Making a bootstrap see the offset charge of a loop of three Josephson junctions

Superconducting islands 1 and 2 and the ground, 0, are joined by the junctions 1–0, 1–2 (area 2) and 2–0. A junction of the default area, 1, has capacitance C and Josephson energy 0.25, in units of e²/2C. A further capacitance 0.5C joins 1–2. H = 4(n − g)ᵀc⁻¹(n − g) + V, where c is the capacitance matrix in units of C, nⱼ = −i ∂/∂φⱼ counts Cooper pairs, with no cut-off, the offset charges are g = (0.5, 0), and
  V = −0.25 cos φ₁ − 0.25 cos φ₂ − 0.5 cos(φ₁ − φ₂).
Bound the ground energy E₀.

Bounds, including those on the charging energy, ε and the shift, are rounded outwards (lower ones down, upper ones up). Gaps and percentages come from the printed numbers.

Here c = [3.5, −2.5; −2.5, 3.5], so the charging energy at g = 0 is (7n₁² + 10n₁n₂ + 7n₂²)/3. With the offsets it is (28n₁² + 40n₁n₂ + 28n₂² − 28n₁ − 20n₂ + 7)/12. With uⱼ = exp(iφⱼ), n − g has the same commutators as n, so squares alone can't prove more than the ground energy at g = 0. But charges are integers, which makes each of these products P nonnegative:
  n₁(n₁ − 1), n₂(n₂ − 1), (n₁ + n₂)(n₁ + n₂ − 1), (n₁ − n₂)(n₁ − n₂ − 1)

Subtracting
  0.3n₁(n₁ − 1) + 1.6(n₁ + n₂)(n₁ + n₂ − 1)
leaves the charging energy (26n₁² + 8n₁n₂ + 44n₂² − 26n₁ − 4n₂ + 35)/60, which is at least 0.475 for all real n. Its offset can only raise the energy, so E₀ ≥ 0.475 + min ε, where ε is the local energy of any exp F under (13n₁² + 4n₁n₂ + 22n₂²)/30 + V. Take
  F = 0.44 cos φ₁ + 0.28 cos φ₂ + 0.29 cos(φ₁ − φ₂)
  ∂₁F = −0.44 sin φ₁ − 0.29 sin(φ₁ − φ₂)
  ∂₂F = −0.28 sin φ₂ + 0.29 sin(φ₁ − φ₂)
  ε = (−68487 − 68080 cos φ₁ − 54872 cos φ₂ + 25168 cos 2φ₁ + 4928 cos(φ₁ + φ₂) − 125128 cos(φ₁ − φ₂) + 17248 cos 2φ₂ + 28072 cos(2φ₁ − φ₂) + 32480 cos(φ₁ − 2φ₂) + 26071 cos(2φ₁ − 2φ₂))/600000
A sum of squares proves ε ≥ −0.39, so E₀ ≥ 0.085. On the charge states (0, 0), (0, 1), (1, −1), (1, 0), (2, −1),
  H = [7/12, −0.125, −0.25, −0.125, 0; −0.125, 1.25, 0, −0.25, 0; −0.25, 0, 1.25, −0.125, −0.125; −0.125, −0.25, −0.125, 7/12, −0.25; 0, 0, −0.125, −0.25, 31/12],
and the vector (0.92, 0.38, 0.39, 1, 0.13) gives E₀ ≤ 0.292.

Level L imposes ⟨O†O⟩ ≥ 0 on products of up to L of V's exponentials, or up to L − 1 and one charge, and ⟨O†PO⟩ ≥ 0 on products of up to L − 1. The duals are checked exactly. The gap is the distance to the best upper bound, relative to the shift E₀(g) − E₀(0) ≈ 0.389.

L | free moments | lower bound without P | with P | gap | seconds
1 | 20 | −0.22 | 0.09 | 0.44 | 0.04
2 | 98 | −0.1297 | 0.2540 | 0.020 | 0.5
3 | 248 | −0.12705 | 0.26123 | 0.0015 | 9

A trial state with all |nⱼ| ≤ 15 gives E₀ ≤ 0.26181. At g = 0, the last bound without P and a similar trial state put E₀(0) in [−0.12705, −0.12696], so the shift lies in [0.38819, 0.38886].

kept at level 2 (selected cases) | lower bound | part of the full gain
no P | −0.1297 | 0%
only ⟨P⟩ ≥ 0 | 0.1860 | 82.3%
only single islands' P | −0.0015 | 33.4%
only P = n₁(n₁ − 1) | −0.0015 | 33.4%
only P = n₂(n₂ − 1) | −0.1297 | 0%
only P = (n₁ + n₂)(n₁ + n₂ − 1) | 0.2181 | 90.6%
everything | 0.2540 | 100%

The last optimum without P has ⟨n⟩ = g, and its least ⟨P⟩ is ⟨(n₁ + n₂)(n₁ + n₂ − 1)⟩ = −0.23, which no integer charge allows.

As the first offset varies:

g₁ | E₀, from level 2 and a trial state
0 | [−0.1297, −0.1269]
0.1 | [−0.1092, −0.1058]
0.2 | [−0.0473, −0.0432]
0.3 | [0.0523, 0.0575]
0.4 | [0.1762, 0.1825]